Two-dimensional He with a screening length of 8, odd under reflection: a lower bound from the local energy, built term by term

Electrons 1 and 2 move in the xy plane around a fixed nucleus of charge 2. Their distances from it are a and b, and from each other u, and ∇ acts on the coordinates of both. A plasma screens each interaction over a length of 8. E is the lowest level with orbital angular momentum 0 whose spatial wave function is odd under y → −y. In atomic units
  H = −∇²/2 + V, with V = −2 exp(−a/8)/a − 2 exp(−b/8)/b + exp(−u/8)/u.
A large variational calculation gives E ≈ −0.93231 (computed). The task is to prove a lower bound without a basis set.

For x ≥ 0, 1 − 2x/(2 + x) ≤ exp(−x) ≤ 1 − 12x/(12 + 6x + x²). So for lower bounds V may be replaced by the smaller, rational
  V = −2/a − 2/b + 1/u − 2/(16 + u) + 192/(768 + 48a + a²) + 192/(768 + 48b + b²).
The configurations are |a − b| ≤ u ≤ a + b. The cosines of the triangle's angles at 1, 2 and the nucleus are c₁ = (a² + u² − b²)/(2au), c₂ = (b² + u² − a²)/(2bu) and c = (a² + b² − u²)/(2ab). The Cartesian coordinates x₁, y₁, x₂, y₂ are measured from the nucleus. The lowest state is unique and has no nodes beyond those that its symmetry forces, so it is χ times a function of a, b and u that is symmetric in a and b, where χ = x₁y₂ − y₁x₂. As ∇²χ = 0, ∇²(χf) = χΔf, where Δf = ∇²f + 2∇χ·∇f/χ. Then
  |∇a|² = 1, |∇b|² = 1, |∇u|² = 2, ∇a·∇b = 0, ∇a·∇u = c₁, ∇b·∇u = c₂, Δa = 3/a, Δb = 3/b, Δu = 6/u.

The local energy of φ = χ exp(−S) is
  W = Hφ/φ = V + ΔS/2 − |∇S|²/2.
For any state ψ of this form, integration by parts gives ⟨ψ|H − W|ψ⟩ = ∫|∇ψ − ψ∇φ/φ|²/2 ≥ 0, so E ≥ inf W (Barta's inequality). Here S must be finite inside the region. It may have cusps, but no kink across a surface, which would add a delta function to W. W is concave in the coefficients of S, so optimizing them is a convex problem with one constraint for each configuration, and only a few constraints are active. Adding a multiple of f to S changes W at the rate Δf/2 − ∇S·∇f. It can raise the best bound by at most its coefficient times the sum of these rates, weighted by the active constraints' Lagrange multipliers. Limits are for ε → 0⁺. Where W diverges, the constraint is that its leading coefficient is not negative, and the rates are those of that coefficient. The rates use the printed coefficients. Multipliers and optimized values are only computed. The multipliers add up to 1, apart from those where W diverges, and negligible ones are left out. “Proved” means that W ≥ the bound, with its denominators cleared, was verified rigorously for all configurations by Bernstein subdivision. Proved bounds are rounded down, and the gaps and their percentages come from the bounds and E as printed.

Start with S = α(a + b) + βu, for which
  W = (3α − 4)/(2a) + (3α − 4)/(2b) + (3β + 1)/u − α² − β² − αβc₁ − αβc₂ − 2/(16 + u) + 192/(768 + 48a + a²) + 192/(768 + 48b + b²).
With β = 0.004 and α = 1.34, E ≥ −1.81 is proved, which leaves a gap of 0.88 to the computed E.
At the optimum, the active constraints are:
  (1) a = 3020, b = 3020, u = 30 (1° apart as seen from the nucleus): multiplier 0.98
  (2) a = 1500, b = 1500, u = 3000 (in line on opposite sides of the nucleus): multiplier 0.02
  (3) a = 2 + ε, b = ε, u = 2 (electron 2 at the nucleus, in line on the same side of the nucleus): εW → 3α/2 − 2, multiplier 1.8
Constraint (1) lies on a = b, where
  W = −β²(4b² − u²)/(4b²) + (3α − 4)/b + (3β + 1)/u − 2/(16 + u) + 384/(768 + 48b + b²) − (α + 0.5βu/b)².

Each new term comes from a scan of simple ones, with constants sized from the variational wave function. Every candidate in turn is added, with all the coefficients roughly optimized, and one is picked by how much of the gap it closes, with a penalty for a long Δf. The other candidates shown are sampled afterwards, favouring those that gain, but leaving out any that beat it or nearly tie. Pairs of the candidates shown are tried too, though some may be skipped. A pair is kept only if it looks clearly better than those tried that include the term picked and have no tiny coefficient. The search also tries dropping a term that it added earlier, or changing any constant in it. These tries are reported only when they are adopted.

Round 1. About 90 candidates are tried for a term γf, including these:
  f = abu/(2 + a + b + u)².
  f = a²/(20 + a + b + u) + b²/(20 + a + b + u).
  f = abu/(5 + a + b + u)².
  f = ln(5 + a) + ln(5 + b), Δf = 3/(a(5 + a)) − 1/(5 + a)² + 3/(b(5 + b)) − 1/(5 + b)².
  f = ab/(a + b + u), Δf = 3a/(b(a + b + u)) + 3b/(a(a + b + u)) − a(5 + 2c₂)/(a + b + u)² − 6ab/(u(a + b + u)²) − b(5 + 2c₁)/(a + b + u)² + 4ab(2 + c₁ + c₂)/(a + b + u)³.
With all the coefficients optimized again:
  f | rates at (1), (2), (3) | weighted sum | best γ | bound
  abu/(2 + a + b + u)² | 0.019, −0.17, 0.17 | 0.32 | no gain (meaning under about 1% of what is left to gain)
  a²/(20 + a + b + u) + b²/(20 + a + b + u) | −1.4, −0.67, −0.010 | −1.4 | −0.99 | −1.42
  abu/(5 + a + b + u)² | 0.019, −0.17, 0.074 | 0.15 | no gain
  ln(5 + a) + ln(5 + b) | −0.00089, −0.0018, 0.3 | 0.54 | 4.9 | −1.07
  ab/(a + b + u) | −0.69, −0.34, 0.75 | 0.67 | 0.44 | −1.53
Keep ln(5 + a) + ln(5 + b), so that S = α(a + b) + βu + γ(ln(5 + a) + ln(5 + b)).
With γ = 5, β = −0.06 and α = 0.46, E ≥ −1.074 is proved, which leaves a gap of 0.14.
At the optimum, the active constraints are:
  (1) a = 4.5, b = 0.7, u = 3.8 (in line on the same side of the nucleus): multiplier 0.5
  (2) a = 1.4, b = 1.4, u = 2.8 (in line on opposite sides of the nucleus): multiplier 0.5
Constraint (1) lies on a = b + ℓ, u = ℓ for some ℓ, where
  W = (3α − 4)/(2b) + (3β + 1)/ℓ − 2/(16 + ℓ) + 3γ/(2b(5 + b)) − γ/(2(5 + b)²) + 3γ/(2(5 + b + ℓ)(b + ℓ)) − γ/(2(5 + b + ℓ)²) + 192/(768 + 48b + 48ℓ + b² + 2bℓ + ℓ²) + 192/(768 + 48b + b²) + (3α − 4)/(2(b + ℓ)) − (α + β + γ/(5 + b + ℓ))²/2 − (α − β + γ/(5 + b))²/2.

Round 2. About 90 candidates are tried for a term δf, including these:
  f = (a − b)²/(1 + u), Δf = 6(a − b)/(a(1 + u)) − 6(a − b)/(b(1 + u)) + 4/(1 + u) − 6(a − b)²/(u(1 + u)²) + 4(a − b)(c₂ − c₁)/(1 + u)² + 4(a − b)²/(1 + u)³.
  f = ln(2 + (a − u)²) + ln(2 + (b − u)²).
  f = u²/(a + b), Δf = 16/(a + b) − 3u²/(a(a + b)²) − 3u²/(b(a + b)²) − 4u(c₁ + c₂)/(a + b)² + 4u²/(a + b)³.
  f = abu/(20 + a + b + u)³.
  f = u²/(10 + a + b)², Δf = 16/(10 + a + b)² − 6u²/(a(10 + a + b)³) − 6u²/(b(10 + a + b)³) − 8u(c₁ + c₂)/(10 + a + b)³ + 12u²/(10 + a + b)⁴.
  f = b/(20 + a + u) + a/(20 + b + u).
  f = ln(5 + a + b + u), Δf = 3/(a(5 + a + b + u)) + 3/(b(5 + a + b + u)) + 6/(u(5 + a + b + u)) − 2(2 + c₁ + c₂)/(5 + a + b + u)².
With all the coefficients optimized again:
  f | rates at (1), (2) | weighted sum | best δ | bound
  (a − b)²/(1 + u) | −2.9, 0.53 | −1.2 | −0.086 | −0.999
  ln(2 + (a − u)²) + ln(2 + (b − u)²) | −0.81, −1.7 | −1.3 | −0.028 | −1.038
  u²/(a + b) | 2.35, −2.36 | −0.005 | no gain
  abu/(20 + a + b + u)³ | 0.00036, −0.00012 | 0.00012 | 220 | −1.049
  u²/(10 + a + b)² | 0.050, −0.039 | 0.0055 | 3.1 | −1.057
  b/(20 + a + u) + a/(20 + b + u) | −0.013, −0.0048 | −0.0089 | −5.4 | −1.033
  ln(5 + a + b + u) | 0.091, −0.18 | −0.045 | −1.4 | −1.032
Keep (a − b)²/(1 + u), so that S = α(a + b) + βu + γ(ln(5 + a) + ln(5 + b)) + δ(a − b)²/(1 + u).
With δ = −0.08, γ = 2.8, β = −0.11 and α = 0.78, E ≥ −1.002 is proved, which leaves a gap of 0.070.
At the optimum, the active constraints are:
  (1) a = 1.28, b = 1.28, u = 2.23 (121° apart as seen from the nucleus): multiplier 0.54
  (2) a = 4.33, b = 1.16, u = 3.66 (48° apart as seen from the nucleus): multiplier 0.46
  (3) a = ε + ε², b = ε², u = ε (both at the nucleus, in line on the same side of the nucleus): ε²W → 1.5α + 0.3γ − 2, multiplier 0.16

Round 3. About 90 candidates are tried for a term ηf, including these:
  f = ln(10 + a² + b²), Δf = 16/(10 + a² + b²) − 4a²/(10 + a² + b²)² − 4b²/(10 + a² + b²)².
  f = (a − b)²/(10 + a + b)³, Δf = 6(a − b)/(a(10 + a + b)³) − 6(a − b)/(b(10 + a + b)³) + 4/(10 + a + b)³ − 9(a − b)²/(a(10 + a + b)⁴) − 9(a − b)²/(b(10 + a + b)⁴) + 24(a − b)²/(10 + a + b)⁵.
  f = u²/(3 + u), Δf = 16/(3 + u) − 14u/(3 + u)² + 4u²/(3 + u)³.
  f = u²/(5 + a + b + u), Δf = 16/(5 + a + b + u) − 3u²/(a(5 + a + b + u)²) − 3u²/(b(5 + a + b + u)²) − 2u(7 + 2c₁ + 2c₂)/(5 + a + b + u)² + 4u²(2 + c₁ + c₂)/(5 + a + b + u)³.
With all the coefficients optimized again:
  f | rates at (1), (2), (3) | weighted sum | best η | bound
  ln(10 + a² + b²) | 0.130, −0.144, 0 | 0.0040 | no gain
  (a − b)²/(10 + a + b)³ | 0.0010, 0.00021, 0 | 0.00064 | 56 | −0.984
  u²/(3 + u) | −0.26, 0.58, 0 | 0.13 | 0.27 | −0.970
  u²/(5 + a + b + u) | −0.16, 0.41, 0 | 0.10 | 0.29 | −0.976
Keep u²/(3 + u), so that S = α(a + b) + βu + γ(ln(5 + a) + ln(5 + b)) + δ(a − b)²/(1 + u) + ηu²/(3 + u).
With η = 0.27, δ = −0.088, γ = 3, β = −0.315 and α = 0.737, E ≥ −0.971 is proved, which leaves a gap of 0.039.
At the optimum, the active constraints are:
  (1) a = 3.11, b = 1.09, u = 2.98 (73° apart as seen from the nucleus): multiplier 0.7
  (2) a = 1.5, b = 1.5, u = 3 (in line on opposite sides of the nucleus): multiplier 0.27
  (3) a = 1.03, b = 0.5, u = 0.53 (in line on the same side of the nucleus): multiplier 0.03
  (4) a = ε + ε², b = ε², u = ε (both at the nucleus, in line on the same side of the nucleus): ε²W → 1.5α + 0.3γ − 2, multiplier 0.15
Constraint (2) lies on a = 0.5u, b = 0.5u, where
  W = (6α + 3β − 7)/u + 2δ/(1 + u) − 2/(16 + u) + 8η/(3 + u) − 7ηu/(3 + u)² + 2ηu²/(3 + u)³ + 6γ/(u(5 + 0.5u)) − γ/(5 + 0.5u)² + 384/(768 + 24u + 0.25u²) − (α + β + 2ηu/(3 + u) − ηu²/(3 + u)² + γ/(5 + 0.5u))².

Round 4. About 80 candidates are tried for a term ζf, including these:
  f = (a − b)²/(3 + a + b)³, Δf = 6(a − b)/(a(3 + a + b)³) − 6(a − b)/(b(3 + a + b)³) + 4/(3 + a + b)³ − 9(a − b)²/(a(3 + a + b)⁴) − 9(a − b)²/(b(3 + a + b)⁴) + 24(a − b)²/(3 + a + b)⁵.
  f = (a − b)²/(3 + a + b)², Δf = 6(a − b)/(a(3 + a + b)²) − 6(a − b)/(b(3 + a + b)²) + 4/(3 + a + b)² − 6(a − b)²/(a(3 + a + b)³) − 6(a − b)²/(b(3 + a + b)³) + 12(a − b)²/(3 + a + b)⁴.
  f = ln(2 + a + b + u), Δf = 3/(a(2 + a + b + u)) + 3/(b(2 + a + b + u)) + 6/(u(2 + a + b + u)) − 2(2 + c₁ + c₂)/(2 + a + b + u)².
  f = ln(1 + (a − b)²), Δf = 6(a − b)/(a(1 + (a − b)²)) − 6(a − b)/(b(1 + (a − b)²)) + 4/(1 + (a − b)²) − 8(a − b)²/(1 + (a − b)²)².
  f = ab/(2 + a + b + u), Δf = 3a/(b(2 + a + b + u)) + 3b/(a(2 + a + b + u)) − a(5 + 2c₂)/(2 + a + b + u)² − 6ab/(u(2 + a + b + u)²) − b(5 + 2c₁)/(2 + a + b + u)² + 4ab(2 + c₁ + c₂)/(2 + a + b + u)³.
With all the coefficients optimized again:
  f | rates at (1), (2), (3), (4) | weighted sum | best ζ | bound
  (a − b)²/(3 + a + b)³ | 0.0041, 0.0093, 0.0090, 0 | 0.0057 | 2.6 | −0.961
  (a − b)²/(3 + a + b)² | 0.016, 0.056, 0.042, 0 | 0.028 | 0.50 | −0.963
  ln(2 + a + b + u) | −0.061, −0.23, 1.9, 0.75 | 0.065 | 0.12 | −0.964
  ln(1 + (a − b)²) | −0.65, 2, 0.12, 0 | 0.089 | no gain
  ab/(2 + a + b + u) | −0.061, −0.044, 0.14, 0 | −0.050 | −0.14 | −0.966
Keep (a − b)²/(3 + a + b)³, so that S = α(a + b) + βu + γ(ln(5 + a) + ln(5 + b)) + δ(a − b)²/(1 + u) + ηu²/(3 + u) + ζ(a − b)²/(3 + a + b)³.
With ζ = 2.6, η = 0.26, δ = −0.11, γ = 3.2, β = −0.312 and α = 0.696, E ≥ −0.963 is proved, which leaves a gap of 0.031.
At the optimum, the active constraints are:
  (1) a = 2.46, b = 0.94, u = 2.53 (83° apart as seen from the nucleus): multiplier 0.88
  (2) a = 101.5, b = 1.5, u = 103 (in line on opposite sides of the nucleus): multiplier 0.1
  (3) a = 0.96, b = 0.35, u = 0.61 (in line on the same side of the nucleus): multiplier 0.02
  (4) a = 1 + ε, b = ε, u = 1 (electron 2 at the nucleus, in line on the same side of the nucleus): εW → 3α/2 + 3γ/10 − 3δ/2 − 33ζ/512 − 2, multiplier 0.029

Round 5. About 70 candidates are tried for a term κf, including these:
  f = (a − b)²/(3 + u)², Δf = 6(a − b)/(a(3 + u)²) − 6(a − b)/(b(3 + u)²) + 4/(3 + u)² − 12(a − b)²/(u(3 + u)³) + 8(a − b)(c₂ − c₁)/(3 + u)³ + 12(a − b)²/(3 + u)⁴.
  f = abu/(5 + a + b + u)³.
  f = abu/(2 + a + b + u)³.
  f = ln(3 + a + b), Δf = 3/(a(3 + a + b)) + 3/(b(3 + a + b)) − 2/(3 + a + b)².
  f = u²/(10 + a + b)².
With all the coefficients optimized again:
  f | rates at (1), (2), (3), (4) | weighted sum | best κ | bound
  (a − b)²/(3 + u)² | −0.013, 0.032, −0.22, −0.19 | −0.018 | −0.47 | −0.9579
  abu/(5 + a + b + u)³ | −0.00053, −0.00049, 0.0055, 0.0044 | −0.00028 | −2.6 | −0.9606
  abu/(2 + a + b + u)³ | −0.0022, −0.00051, 0.018, 0.023 | −0.00096 | −2.7 | −0.9595
  ln(3 + a + b) | −0.025, −0.0095, 0.72, 0.38 | 0.0025 | no gain
  u²/(10 + a + b)² | 0.010, −0.017, 0.066, −0.0023 | 0.0084 | 0.85 | −0.9556
Keep u²/(10 + a + b)², so that S = α(a + b) + βu + γ(ln(5 + a) + ln(5 + b)) + δ(a − b)²/(1 + u) + ηu²/(3 + u) + ζ(a − b)²/(3 + a + b)³ + κu²/(10 + a + b)².
With κ = 0.9, ζ = 2.6, η = 0.22, δ = −0.113, γ = 2.8, β = −0.313 and α = 0.774, E ≥ −0.957 is proved, which leaves a gap of 0.025.

So far, S = 0.774(a + b) − 0.313u + 2.8(ln(5 + a) + ln(5 + b)) − 0.113(a − b)²/(1 + u) + 0.22u²/(3 + u) + 2.6(a − b)²/(3 + a + b)³ + 0.9u²/(10 + a + b)²
gives E ≥ −0.957. The gap is 2.8% of the first one. Optimized, all the terms give −0.956, and leaving out one that was added earlier would give:
  without ln(5 + a) + ln(5 + b): −1.79
  without (a − b)²/(1 + u): −1.030
  without u²/(3 + u): −0.969
  without (a − b)²/(3 + a + b)³: −0.969

The search went further. Those steps are left out, as each gained little or was not proved, but they did lead to a better bound. The best one proved is E ≥ −0.953, which leaves a gap of 0.021, and comes from
  S = 0.847(a + b) − 0.28u + 2.45(ln(5 + a) + ln(5 + b)) − 0.106(a − b)²/(1 + u) + 0.16u²/(3 + u) + 2.5(a − b)²/(3 + a + b)³ + 1.3u²/(10 + a + b)² − 0.07 ln(3 + a² + b²).